Ground-space overlaps and the gap of a 4-state chain with a matrix-product ground state

On an infinite chain with the states |0⟩, |1⟩, |2⟩, |3⟩, Ω has amplitudes ⋯A(s₁)A(s₂)⋯, where
A(0) = [[0,1], [0,0]]
A(1) = [[2,3], [2,2]]
A(2) = [[2,−2], [1,1]]
A(3) = [[1,−2], [2,−1]]
In H = Σhᵢ, each h projects 2 adjacent sites on the kernel of their density matrix in Ω. Bound the bulk gap Δ.

All bounds are rounded outwards (lower ones down, upper ones up). Percentages come from the printed bounds.

The entries of A(s₁)A(s₂) give the 2-site states that occur in Ω:
(1,1): 2|01⟩ + |02⟩ + 2|03⟩ + 10|11⟩ + 7|12⟩ + 8|13⟩ + 2|22⟩ − 2|23⟩ − 2|31⟩ − 3|33⟩
(1,2): 2|01⟩ + |02⟩ − |03⟩ + 2|10⟩ + 12|11⟩ − |12⟩ − 7|13⟩ + 2|20⟩ + 2|21⟩ − 6|22⟩ − 2|23⟩ + |30⟩ − |31⟩ − 4|32⟩
(2,1): 8|11⟩ + 6|12⟩ + 6|13⟩ + 4|21⟩ + 3|22⟩ + 3|23⟩ + 2|31⟩ + 3|32⟩
(2,2): 2|10⟩ + 10|11⟩ − 2|12⟩ − 6|13⟩ + |20⟩ + 5|21⟩ − |22⟩ − 3|23⟩ + 2|30⟩ + 4|31⟩ − 5|32⟩ − 3|33⟩
They span 4 of 16 dimensions. Products of length 1 span all 2×2 matrices and 2 sites have exactly 4 zero-energy states. So on any longer stretch those differ only by their end indices, and Ω is the infinite chain's only one.

Lower bounds. Let εₘ be the least nonzero level of m consecutive terms with open ends. Terms more than 1 apart commute, so their products are ≥ 0, and ‖h‖ ≤ 1. Squaring the block and adding its translates, as Knabe did, then gives Δ ≥ (mεₘ − 1)/(m − 1), which no length below makes positive. A semidefinite program also finds a γ for which H² − γH splits into positive m-term pieces and positive distant products, so Δ ≥ γ.
m | largest matrix | εₘ ≥ | unknowns in the program | γ | seconds
2 | 63 | 0.0679 | 67 | fails (≈ −0.19) | 0.04
3 | 255 | 0.0683 | 1771 | 0.0619 | 4
4 | 1023 | 0.0673 | – | not run | 0.8

The transfer map E(X) = ΣA(s)XA(s)ᵀ is [[9,0,0,18], [8,5,0,6], [8,0,5,6], [9,3,3,6]] on X₁₁,X₁₂,X₂₁,X₂₂. From (x + 3)x(x − 5)(x − 23) = 0 its top eigenvalue is λ = 23, with left eigenvector L = [[5,1], [1,6]] and right R = [[27,19], [19,21]]. The next in modulus is 5, so the correlation length is 0.655.

Inner products of n-site ground states are entries of Eⁿ:
E²: [[243,54,54,270], [166,43,18,210], [166,18,43,210], [183,33,33,234]]
E³: [[5481,1080,1080,6642], [3872,845,720,4614], [3872,720,845,4614], [4281,867,867,5094]]
They fix δ = ‖G_XY G_YZ − G_XYZ‖, where G projects on the zero-energy states of adjacent stretches X, Y, Z. Following Fannes, Nachtergaele and Werner, cover the chain by blocks XY of m terms, s = |X| = |Z| sites apart. Each is at least εₘ(1 − G), and those projectors add up to an operator with gap at least 1 − 2δ. Averaging over the s placements gives Δ ≥ (s/m)εₘ(1 − 2δ):
2+1+2 sites: δ ≤ 0.901, no bound
2+2+2 sites: δ ≤ 0.0642, Δ ≥ (2/3)·0.0683·0.8716 ≥ 0.0396
3+2+3 sites: δ ≤ 0.0635, Δ ≥ (3/4)·0.0673·0.873 ≥ 0.0440
Nachtergaele's martingale method instead sorts an excitation by the leftmost site Z at which it leaves the ground space. If YZ has n sites and m terms, X is infinite and δ√n < 1, then Δ ≥ εₘ(1 − δ√n)²/m:
∞+2+1 sites: δ ≤ 0.0877, δ√3 ≤ 0.152, Δ ≥ 0.0679·0.848²/2 ≥ 0.0244
∞+3+1 sites: δ ≤ 0.0273, δ√4 ≤ 0.055, Δ ≥ 0.0683·0.945²/3 ≥ 0.0203
∞+4+1 sites: δ ≤ 0.00408, δ√5 ≤ 0.01, Δ ≥ 0.0673·0.99²/4 ≥ 0.0164

One site has density matrix [[105,585,20,−98], [585,5537,1368,222], [20,1368,740,434], [−98,222,434,495]]/6877. A single mode Σₓe^(ikx)(Oₓ − ⟨O⟩)Ω is orthogonal to Ω, so Δ is at most its energy f/S, where f and S are the Fourier sums over all x of ⟨O₀†HOₓ⟩ and of the connected Cₓ = ⟨O₀†Oₓ⟩. Cₓ and S come from unrounded values. The 9 best distinct bounds from the |s⟩⟨t|, with k the best multiple of π/2 or π/3 for each O:
O | ⟨O⟩ | C₀, C₁, C₂ | f | k | S | Δ ≤
|1⟩⟨0| | 45/529 | 0.00803, −0.00117, 0.00212 | 0.00308 − 0.000683 cos k | 0 | 0.00996 | 0.241
|1⟩⟨1| | 0.805 | 0.157, 0.0436, 0.0106 | 0.1491 + 0.04841 cos k | 0 | 0.2628 | 0.752
|1⟩⟨2| | 0.199 | 0.0680, 0.00873, 0.0113 | 0.04399 + 0.01797 cos k | π | 0.07166 | 0.364
|1⟩⟨3| | 0.0323 | 0.0709, −0.00398, 0.0221 | 0.0368 + 0.00233 cos k | π | 0.123 | 0.281
|2⟩⟨0| | 20/6877 | 0.0153, 0.00277, 0.000292 | 0.0159 + 0.000835 cos k | 0 | 0.0216 | 0.775
|3⟩⟨0| | −98/6877 | 0.0151, 0.000549, 0.0000781 | 0.01697 − 0.001911 cos k | 0 | 0.01637 | 0.920
|3⟩⟨1| | 0.0323 | 0.804, −0.00398, 0.0221 | 0.830 + 0.0234 cos k | π | 0.856 | 0.943
|3⟩⟨2| | 0.0631 | 0.104, 0.0109, 0.00368 | 0.1016 − 0.003225 cos k | 0 | 0.1331 | 0.740
|3⟩⟨3| | 0.0720 | 0.0668, 0.0118, 0.00265 | 0.06667 − 0.006854 cos k | 0 | 0.09515 | 0.629
Optimizing a plane wave of one tensor that replaces the A's on 1, 2, 3, 4 sites (12, 48, 192, 768 parameters, 3 s) gives Δ ≤ 0.0775, 0.0663, 0.0660, 0.0660 at k = 0.

So 0.0619 ≤ Δ ≤ 0.0660, a width of 6.2% of the upper bound. Overlapping blocks reach 67% of the upper bound, and the martingale method 37%.